A particle in a floor plan of ten rectangles

· A · · · ·
B C · · · ·
D E F G H I
J · · · · ·

The columns are 2, 2, 2, 1, 1 and 3 wide, and the rows, from the top, 2, 1, 1 and 2 high. Bound the lowest eigenvalue λ of the continuum −∇² in the lettered region, with ψ = 0 on its walls. Is the five-point finite-difference eigenvalue a bound here?

Bounds are rounded outwards (lower ones down, upper ones up). Gaps and percentages come from the printed bounds.

Enlarging the region lowers λ, so the enclosing 11×6 box gives λ ≥ π²(1/121 + 1/36) ≥ 0.3557. Rounding it into a disc of the same area 23 also lowers it (Faber–Krahn), so λ ≥ 2.4048²π/23 ≥ 0.7899. Along a wall-to-wall chord of length ℓ, the kinetic energy is at least π²/ℓ² per unit probability. Summed over the axis-parallel chords through a point, 1/ℓ² is 1/121 + 1/16 = 137/1936 in D and E; 1/16 + 1/16 = 1/8 in B and C; 1/16 + 1/4 = 5/16 in A and J; 1/121 + 1 = 122/121 in F, G, H and I. So λ ≥ 137π²/1936 ≥ 0.6984.

The inscribed 2×4 rectangle ACE gives λ ≤ 5π²/16 ≤ 3.085. A better trial state mixes the normalized ground states of three rectangles, each extended by zero: u₁ on ACE (2×4, level 3.085), u₂ on BCDE (4×2, level 3.085) and u₃ on BDJ (2×4, level 3.085). Where they overlap, (∫uᵢuⱼ, ∫∇uᵢ·∇uⱼ) is (0.360, 0.445) for u₁u₂ and u₂u₃. These are rounded to the safe side, and ψ = 7u₁ + 10u₂ + 7u₃ has ∫ψ² ≥ 298.8 and ∫|∇ψ|² ≤ 735.43, so λ ≤ 2.462.

Hersch's method gives each shared edge its own number p, and adds p∫ψ² over that edge to the energy on one side and −p∫ψ² on the other, which changes nothing in total. Each rectangle then separates into intervals with these Robin coefficients at their ends (∞ at walls), and λ is at least the lowest rectangle's level. The table gives each interval's two coefficients and its ground state, with rounded constants and coordinates measured within the rectangle, and adds up the exact levels, each rounded down.

rectangle | x ends: ground state | y ends: ground state | level ≥
A | (∞, ∞): sin(πx/2) | (−0.8, ∞): sinh(0.713(2−y)) | 2.467 − 0.508 = 1.959
B | (∞, −0.6): sinh(0.395x) | (−0.2, ∞): sin(1.43(1−y)) | −0.157 + 2.050 = 1.893
C | (0.6, ∞): sin(1.05(2−x)) | (0.2, 0.8): cos(0.926y − 0.21) | 1.093 + 0.856 = 1.949
D | (∞, 0.5): sin(1.01x) | (0.8, 0.2): cos(0.926y − 0.71) | 1.028 + 0.856 = 1.884
E | (−0.5, 2.8): sinh(0.317(2−x) + 0.11) | (∞, −0.2): sin(1.43y) | −0.101 + 2.050 = 1.949
F | (−2.8, 2.8): exp(−2.8x) | (∞, ∞): sin(πy) | −7.840 + 9.869 = 2.029
G | (−2.8, 2.8): exp(−2.8x) | (∞, ∞): sin(πy) | −7.840 + 9.869 = 2.029
H | (−2.8, 2.8): exp(−2.8x) | (∞, ∞): sin(πy) | −7.840 + 9.869 = 2.029
I | (−2.8, ∞): sinh(2.80(3−x)) | (∞, ∞): sin(πy) | −7.840 + 9.869 = 2.029
J | (∞, ∞): sin(πx/2) | (∞, −0.8): sinh(0.713y) | 2.467 − 0.508 = 1.959

Hence λ ≥ 1.884, set by D. Subdividing tightens this. Each row below uses the optimal p on its grid for the lower bound, and Rayleigh–Ritz with piecewise biquadratic functions for the upper one. Graded parts grow as 1:3:5:… from both ends.

parts per side | numbers p | functions | lower | upper | gap/upper | time
1 | 10 | 21 | 1.930 | 2.221 | 13% | 8 ms
2 equal | 60 | 121 | 2.011 | 2.178 | 7.7% | 20 ms
4 equal | 280 | 561 | 2.083 | 2.162 | 3.7% | 30 ms
8 equal | 1200 | 2401 | 2.121 | 2.156 | 1.6% | 0.3 s
8 graded | 1200 | 2401 | 2.135 | 2.153 | 0.84% | 0.1 s
16 graded | 4960 | 9921 | 2.1472 | 2.1521 | 0.23% | 0.6 s

The certificate's 1.884 closes 80% of the gap between Faber–Krahn's 0.7899 and the upper bound 2.1521.

On a box, the five-point Laplacian always underestimates λ. On this region it gives, in floating point:

spacing | inner points | eigenvalue | verdict
1/2 | 59 | 2.2068 | too high
1/3 | 157 | 2.1947 | too high
1/4 | 301 | 2.1850 | too high
1/6 | 727 | 2.1736 | too high
1/8 | 1337 | 2.1676 | too high
1/12 | 3109 | 2.1616 | too high
1/16 | 5617 | 2.1588 | too high
1/24 | 12841 | 2.1561 | too high

So it is not a lower bound here.